Handy–Bessis bounds for a superconducting island with Josephson energy 3 cos φ − 4 cos 2φ + 3 sin 3φ

A superconducting island has H = 4n² + V in units of its charging energy e²/2C, with V = 3 cos φ − 4 cos 2φ + 3 sin 3φ. The phase φ has period 2π, and n = −i d/dφ counts Cooper pairs, with no cut-off. V has a local minimum of −8.52 at φ ≈ −2.84; a local minimum of −2.85 at φ ≈ −0.361; a local maximum of 4.25 at φ ≈ 0.763; a local maximum of 7.10 at φ ≈ −1.50. Bound the lowest level, E₀.

Bounds, including derived ones, are rounded outwards (lower ones down, upper ones up). Widths come from the printed numbers.

The lowest state has no node, so cₜ = ∫ψ cos tφ dφ and sₜ = ∫ψ sin tφ dφ are the moments of a positive measure. For a test function h, (H − E)h = R with
  R = −4h″ + (3 cos φ − 4 cos 2φ + 3 sin 3φ − E)h.
At E = E₀, ∫Rψ dφ = 0. Taking h = cos tφ and sin tφ gives
  −2cₜ₊₂ + 1.5cₜ₊₁ + [4t² − E]cₜ + 1.5cₜ₋₁ − 2cₜ₋₂ + 1.5sₜ₊₃ − 1.5sₜ₋₃ = 0
  −1.5cₜ₊₃ + 1.5cₜ₋₃ − 2sₜ₊₂ + 1.5sₜ₊₁ + [4t² − E]sₜ + 1.5sₜ₋₁ − 2sₜ₋₂ = 0
With c₀ = 1, in terms of E, c₁, s₁, c₂, s₂ and c₃,
  s₃ = (E − 3c₁ + 4c₂)/3
  c₄ = (−4E + 12c₁ + 36s₁ − 6Es₁ − 7c₂ + 9s₂)/9
  s₄ = (−3 − 4c₁ + 2Ec₁ − 3c₂ − 3s₂ + 4c₃)/3
  c₅ = (12 + 3E + 16c₁ − 8Ec₁ + 9s₁ + 24c₂ + 108s₂ − 6Es₂ − 16c₃)/9
  s₅ = (36 − 16E + 21c₁ + 117s₁ − 24Es₁ − 316c₂ + 18Ec₂ + 36s₂ − 27c₃)/27

Their Toeplitz matrix must be positive. Where that fails, some h has R > 0, which the integral above forbids at E₀. At E = −3.7,
  h = 330 − 160 cos φ − 60 sin φ + 100 cos 2φ + 20 sin 2φ − cos 3φ − 30 sin 3φ
  h″ = 160 cos φ + 60 sin φ − 400 cos 2φ − 80 sin 2φ + 9 cos 3φ + 270 sin 3φ
  R = 736 + 260 cos φ − 342 sin φ + 318.5 cos 2φ + 19 sin 2φ + 430.3 cos 3φ − 51 sin 3φ − 111.5 cos 4φ − 325 sin 4φ − 28 cos 5φ + 210 sin 5φ + 45 cos 6φ − 1.5 sin 6φ
R is positive, with minimum 55 at φ ≈ −2.90. As h > 0 too, the local energy E + R/h exceeds E, and E₀ > −3.7 (Barta).
The table has the best bounds found as more moments are used, each with an exactly checked h. Diagonalization guides the search for E. The interval's width is relative to the first excitation energy, E₁ − E₀ ≈ 5.19.

moments up to | matrix size | E₀ | width | seconds
harmonic 4 | 5 | [−6.9, 3.2] | 1.9 | 0.02
harmonic 6 | 7 | [−3.3, −0.3] | 0.58 | 0.02
harmonic 8 | 9 | [−2.26, −1.99] | 0.052 | 0.04
harmonic 10 | 11 | [−2.132, −2.116] | 0.0031 | 0.05
harmonic 12 | 13 | [−2.12442, −2.12387] | 1.1×10⁻⁴ | 0.08
harmonic 14 | 15 | [−2.124155, −2.124140] | 2.9×10⁻⁶ | 0.1
harmonic 16 | 17 | [−2.12414726, −2.12414693] | 6.4×10⁻⁸ | 0.2

E₀ is concave in the coefficient of sin 3φ in V, with slope ⟨sin 3φ⟩. The same method gives E₀ ≥ −2.113601 at 2.9 and E₀ ≥ −2.1350431 at 3.1. The chords to E₀ ≤ −2.12414693 at 3 put ⟨sin 3φ⟩ in [−0.1090, −0.1054], and diagonalization gives −0.1072.

Perturbation theory about the free island multiplies its lowest state by 1 + h₁ + h₂ + …, with
  h₁ = (−9 cos φ + 3 cos 2φ − sin 3φ)/12
  h₂ = (−27000 cos φ − 7800 sin φ + 4050 cos 2φ + 4500 sin 2φ − 3000 cos 3φ + 450 cos 4φ + 1125 sin 4φ − 312 sin 5φ − 50 cos 6φ)/57600
Its partial sums, of the terms as rounded, compare with the best bounds on E₀ as follows.

order | energy term | sum | (sum − nearer bound)/(E₁ − E₀)
0 and 1 | 0 | 0 | 0.41
2 | −1.75 | −1.7500 | 0.072
3 | −27/32 ≈ −0.8438 | −2.5938 | −0.090
4 | ≈ −0.0761 | −2.6699 | −0.11
5 | ≈ 0.5047 | −2.1652 | −0.0079
6 | ≈ 0.4951 | −1.6701 | 0.087

Let E* be the lowest level for V = 3 cos φ − 4 cos 2φ + 1.5 sin 3φ. With test functions h,
  R = −4h″ + (3 cos φ − 4 cos 2φ + 1.5 sin 3φ − E)h
  −2cₜ₊₂ + 1.5cₜ₊₁ + [4t² − E]cₜ + 1.5cₜ₋₁ − 2cₜ₋₂ + 0.75sₜ₊₃ − 0.75sₜ₋₃ = 0
  −0.75cₜ₊₃ + 0.75cₜ₋₃ − 2sₜ₊₂ + 1.5sₜ₊₁ + [4t² − E]sₜ + 1.5sₜ₋₁ − 2sₜ₋₂ = 0
  s₃ = (2E − 6c₁ + 8c₂)/3
  c₄ = (−16E + 48c₁ + 72s₁ − 12Es₁ − 55c₂ + 18s₂)/9
  s₄ = (−6 − 8c₁ + 4Ec₁ − 6c₂ − 3s₂ + 8c₃)/3
At E = −3,
  h = 66 − 20 cos φ − 9 sin φ + 20 cos 2φ − cos 3φ − 4 sin 3φ
  h″ = 20 cos φ + 9 sin φ − 80 cos 2φ + 9 cos 3φ + 36 sin 3φ
  R = 125 + 130 cos φ − 58 sin φ + 77.75 cos 2φ − 34.5 sin 2φ + 31 cos 3φ − 39 sin 3φ − 34.75 cos 4φ − 21 sin 4φ + 2 cos 5φ + 23 sin 5φ + 3 cos 6φ − 0.75 sin 6φ
R is positive, with minimum 1.5 at φ ≈ −3.02. Also h > 0, so E* > −3.
At E = −0.7,
  h = −20 + 24 cos φ − 3 sin φ − 7 cos 2φ − sin 2φ + cos 3φ + sin 3φ
  h″ = −24 cos φ + 3 sin φ + 28 cos 2φ + 4 sin 2φ − 9 cos 3φ − 9 sin 3φ
  R = 36.75 − 8.45 cos φ − 28.85 sin φ − 1.65 cos 2φ − 1.7 sin 2φ − 21.8 cos 3φ + 11.2 sin 3φ + 17.75 cos 4φ + 21.5 sin 4φ − 1.25 cos 5φ − 7.25 sin 5φ − 0.75 cos 6φ + 0.75 sin 6φ
R is positive, with minimum 2.4 at φ ≈ 1.25. Here h < 0, so the local energy E + R/h is below E, and E* < −0.7.
Moments up to harmonic 16 put E* in [−2.00303076, −2.00303073], and E* − E₀ in [0.12111617, 0.12111653].